Building Bazley's bound for ¹Σg⁺, ³Σu⁺ and ¹Σu⁺ in LiH₂³⁺ (line, R = 2.5 bohr)

Two electrons move in the continuum around fixed nuclei: H(1), Li and H(2) lie on a line in that order, with spacing R, where R = 2.5. In atomic units Ĥ = h₁ + h₂ + 1/r₁₂, with h = −∇²/2 − 1/r_H(1) − 3/r_Li − 1/r_H(2). Energies omit the nuclear repulsion, 2·3/2.5 + 1/5 = 2.6. The point group is D∞h, of whose rotations about the z axis only multiples of 45° are used to sort the states. In each of the sectors ¹Σg⁺ (totally symmetric), ³Σu⁺ (transforming like z) and ¹Σu⁺, the levels are E₀ ≤ E₁ ≤ …, with each multiplet counted once. Which configurations carry the lower bound on E₀?

Bounds are rounded outwards (lower ones down, upper ones up). Gaps and percentages come from the printed numbers.

The states of h below −0.6 are counted by the eigenvalues above 1 of its Birman–Schwinger kernel. Expanding that in 1950 Sturmians, with a bound on the rest, shows that eigenvalue number 31 is at most 0.977, so there are only 30: 6×σg + 4×σu + 4×πu + 2×πg + 2×δg + δu + φu. Gaussian orbitals |i⟩ approximate those, and 3×σu + 4×σg + 2×πu + πg + δg more, marked °, allow for correlation. Bounds on their residuals prove h ≥ Σ eᵢ|i⟩⟨i| − 0.6(1 − P), where P projects on all 45. These are the main ones used below, with their radius about the centre of charge, their mean inverse distance from each kind of centre (which shows where they sit) and their e:

orbital | √⟨r²⟩ | ⟨1/r_H(1)⟩ | ⟨1/r_Li⟩ | e
1σg | 0.577 | 0.40 | 3.00 | −5.302
1σu | 1.98 | 0.57 | 0.67 | −2.122
2σg | 2.21 | 0.56 | 0.68 | −2.019
3σg | 2.5 | 0.53 | 0.57 | −1.468
2σu | 2.8 | 0.58 | 0.58 | −1.350
4σg | 3.8 | 0.30 | 0.41 | −1.033
3σu | 3.9 | 0.36 | 0.30 | −0.909
4σu | 5.2 | 0.27 | 0.29 | −0.715
6σg | 6.0 | 0.23 | 0.27 | −0.639
5σu° | 3.1 | 0.93 | 0.41 | −0.393
6σu° | 3.9 | 0.54 | 0.52 | −0.289
8σg° | 4.1 | 0.50 | 0.54 | −0.259
7σu° | 1.6 | 0.57 | 1.62 | 1.309
10σg° | 1.1 | 0.41 | 4.51 | 2.935

Without repulsion a configuration has its bare energy, the sum of its e. A state with an electron outside P is only known to lie above −5.302 − 0.6 = −5.902, a ceiling on every bound from these orbitals. Bazley's projection restores part of the repulsion: by Cauchy–Schwarz, 1/r₁₂ is at least the operator that is (Q r₁₂ Q)⁻¹ on a set Q of configurations and 0 elsewhere, so that replacement lowers every level. A bound is set either by an eigenvalue of the matrix inside Q or by something left outside. Q starts from the lowest configuration. Each later step adds the lowest one outside if that holds the bound down, and otherwise the one that gains most at that step. The first few give a certificate: with their bare energies D on a diagonal and a rounded matrix M ≥ Q r₁₂ Q, completing squares in D + M⁻¹ − x leaves as many negative ones as there are eigenvalues below x. That is done with the exact M⁻¹ and shown rounded, without terms under 0.0005, and rounding M and x can leave it a little below the table's row for the same configurations. The conclusions use each table's last row, and not these short certificates.

¹Σg⁺ has 10·11/2 (σg⊗σg) + 7·8/2 (σu⊗σu) + 6·7/2 (πu⊗πu) + 3·4/2 (πg⊗πg) + 3·4/2 (δg⊗δg) + 1·2/2 (δu⊗δu) + 1·2/2 (φu⊗φu) = 118 configurations. From above, 128 correlated Gaussians give −8.8809, which leaves 1.7231 to recover from bare (1σg)².

added to Q | its bare energy | bound set by | E₀ ≥ | recovered
(1σg)² | −5.302 − 5.302 = −10.604 | Q's matrix | −9.233 | 79.6%
1σg 2σg | −5.302 − 2.019 = −7.321 | Q's matrix | −9.207 | 81.1%
1σg 10σg° | −5.302 + 2.935 = −2.367 | Q's matrix | −9.176 | 82.9%
1σg 3σg | −5.302 − 1.468 = −6.770 | Q's matrix | −9.156 | 84.0%
1σg 8σg° | −5.302 − 0.259 = −5.561 | Q's matrix | −9.143 | 84.8%
1σg 4σg | −5.302 − 1.033 = −6.335 | Q's matrix | −9.126 | 85.8%
1σg 6σg | −5.302 − 0.639 = −5.941 | Q's matrix | −9.107 | 86.9%
all 118 |  | Q's matrix | −8.995 | 93.4%

For the first three, with x = −9.178:

rows of M | rows of M⁻¹, to four decimals | diagonal of D + M⁻¹ − x
0.730  −0.192  −0.121 | 1.4397  0.1389  0.2007 | 0.0137
−0.192  2.130  −0.097 | 0.1389  0.4851  0.0683 | 2.3421
−0.121  −0.097  0.935 | 0.2007  0.0683  1.1026 | 7.9136

The quadratic form is about 7.914(v₃ + 0.025v₁ + 0.009v₂)² + 2.342(v₂ + 0.059v₁)² + 0.0005v₁². Outside Q nothing is below 1σg 3σg at −6.770, so E₀ ≥ −9.178, against the table's −9.176.

³Σu⁺ has 10·7 (σg⊗σu) + 6·3 (πu⊗πg) + 3·1 (δg⊗δu) = 91 configurations. From above, 128 correlated Gaussians give −6.8652, which leaves 0.5588 to recover from bare 1σg 1σu.

added to Q | its bare energy | bound set by | E₀ ≥ | recovered
1σg 1σu | −5.302 − 2.122 = −7.424 | Q's matrix | −6.910 | 92.0%
1σg 2σu | −5.302 − 1.350 = −6.652 | Q's matrix | −6.894 | 94.8%
1σu 2σg | −2.122 − 2.019 = −4.141 | Q's matrix | −6.891 | 95.4%
2σg 2σu | −2.019 − 1.350 = −3.369 | Q's matrix | −6.889 | 95.7%
1σg 4σu | −5.302 − 0.715 = −6.017 | Q's matrix | −6.887 | 96.1%
1σg 6σu° | −5.302 − 0.289 = −5.591 | Q's matrix | −6.886 | 96.3%
2σg 7σu° | −2.019 + 1.309 = −0.710 | Q's matrix | −6.884 | 96.6%
all 91 |  | Q's matrix | −6.871 | 99.0%

For the first three, with x = −6.892:

rows of M | rows of M⁻¹, to four decimals | diagonal of D + M⁻¹ − x
1.946  −0.629  −0.206 | 0.5611  0.1358  0.0319 | 0.0291
−0.629  2.590  0.038 | 0.1358  0.4190  0.0035 | 0.6590
−0.206  0.038  3.465 | 0.0319  0.0035  0.2905 | 3.0415

The quadratic form is about 3.041(v₃ + 0.010v₁ + 0.001v₂)² + 0.659(v₂ + 0.206v₁)² + 0.0008v₁². Outside Q nothing is below 1σg 3σu at −6.211, so E₀ ≥ −6.892, against the table's −6.891.

¹Σu⁺ has 10·7 (σg⊗σu) + 6·3 (πu⊗πg) + 3·1 (δg⊗δu) = 91 configurations. From above, 128 correlated Gaussians give −6.8374, which leaves 0.5866 to recover from bare 1σg 1σu.

added to Q | its bare energy | bound set by | E₀ ≥ | recovered
1σg 1σu | −5.302 − 2.122 = −7.424 | Q's matrix | −6.890 | 91.0%
1σg 2σu | −5.302 − 1.350 = −6.652 | Q's matrix | −6.871 | 94.3%
1σg 4σu | −5.302 − 0.715 = −6.017 | Q's matrix | −6.868 | 94.8%
1σg 6σu° | −5.302 − 0.289 = −5.591 | Q's matrix | −6.865 | 95.3%
1σg 7σu° | −5.302 + 1.309 = −3.993 | Q's matrix | −6.861 | 96.0%
1σg 5σu° | −5.302 − 0.393 = −5.695 | Q's matrix | −6.860 | 96.1%
1σg 3σu | −5.302 − 0.909 = −6.211 | Q's matrix | −6.858 | 96.5%
all 91 |  | Q's matrix | −6.846 | 98.5%

For the first three, with x = −6.869:

rows of M | rows of M⁻¹, to four decimals | diagonal of D + M⁻¹ − x
1.873  −0.691  −0.141 | 0.6023  0.1765  0.0435 | 0.0473
−0.691  2.536  −0.724 | 0.1765  0.4635  0.0737 | 0.6805
−0.141  −0.724  4.888 | 0.0435  0.0737  0.2168 | 1.0688

The quadratic form is about 1.069(v₃ + 0.041v₁ + 0.069v₂)² + 0.675(v₂ + 0.257v₁)² + 0.0009v₁². Outside Q nothing is below 1σg 3σu at −6.211, so E₀ ≥ −6.869, against the table's −6.868.

Taking out of the full Q every configuration with an orbital of one symmetry lowers the bounds by:

orbitals | ¹Σg⁺ | ³Σu⁺ | ¹Σu⁺
σg | 1.609 (to bare (1σg)²) | 0.553 (to bare 1σg 1σu) | 0.578 (to bare 1σg 1σu)
σu | 0.022 | 0.553 (to bare 1σg 1σu) | 0.578 (to bare 1σg 1σu)
πu | 0.043 | 0.003 | 0.006
πg | under 0.001 | 0.003 | 0.006
δg | 0.001 | under 0.001 | under 0.001
δu | under 0.001 | under 0.001 | under 0.001
φu | under 0.001 | unused | unused

The full bounds took 21 s. In the vector that attains each (uncertified), the slack comes from the projected repulsion and from replacing h by e. Those two parts reach from the unrounded bound up to that vector's own true energy, and so need not add up to the gap to the Gaussians' upper bound. That gap is also given relative to the ionization energy (the ion's ground energy, from a separate trial function, less this level's upper bound: −5.300 + 8.880 = 3.580 for ¹Σg⁺, −5.300 + 6.865 = 1.565 for ³Σu⁺, −5.300 + 6.837 = 1.537 for ¹Σu⁺).

sector | leading weights | true − projected repulsion | ⟨h₁ + h₂⟩ − bare | gap
¹Σg⁺ | (1σg)² 0.978, 1σg 2σg 0.010, 1σg 3σg 0.0033 | 1.6326 − 1.5138 = 0.1188 | 0.0090 | 0.1141 (3.2%)
³Σu⁺ | 1σg 1σu 0.939, 1σg 2σu 0.057, 1σg 4σu 0.00086 | 0.5053 − 0.5031 = 0.0022 | 0.0031 | 0.0058 (0.37%)
¹Σu⁺ | 1σg 1σu 0.912, 1σg 2σu 0.083, 1σg 4σu 0.0014 | 0.5115 − 0.5052 = 0.0063 | 0.0034 | 0.0086 (0.56%)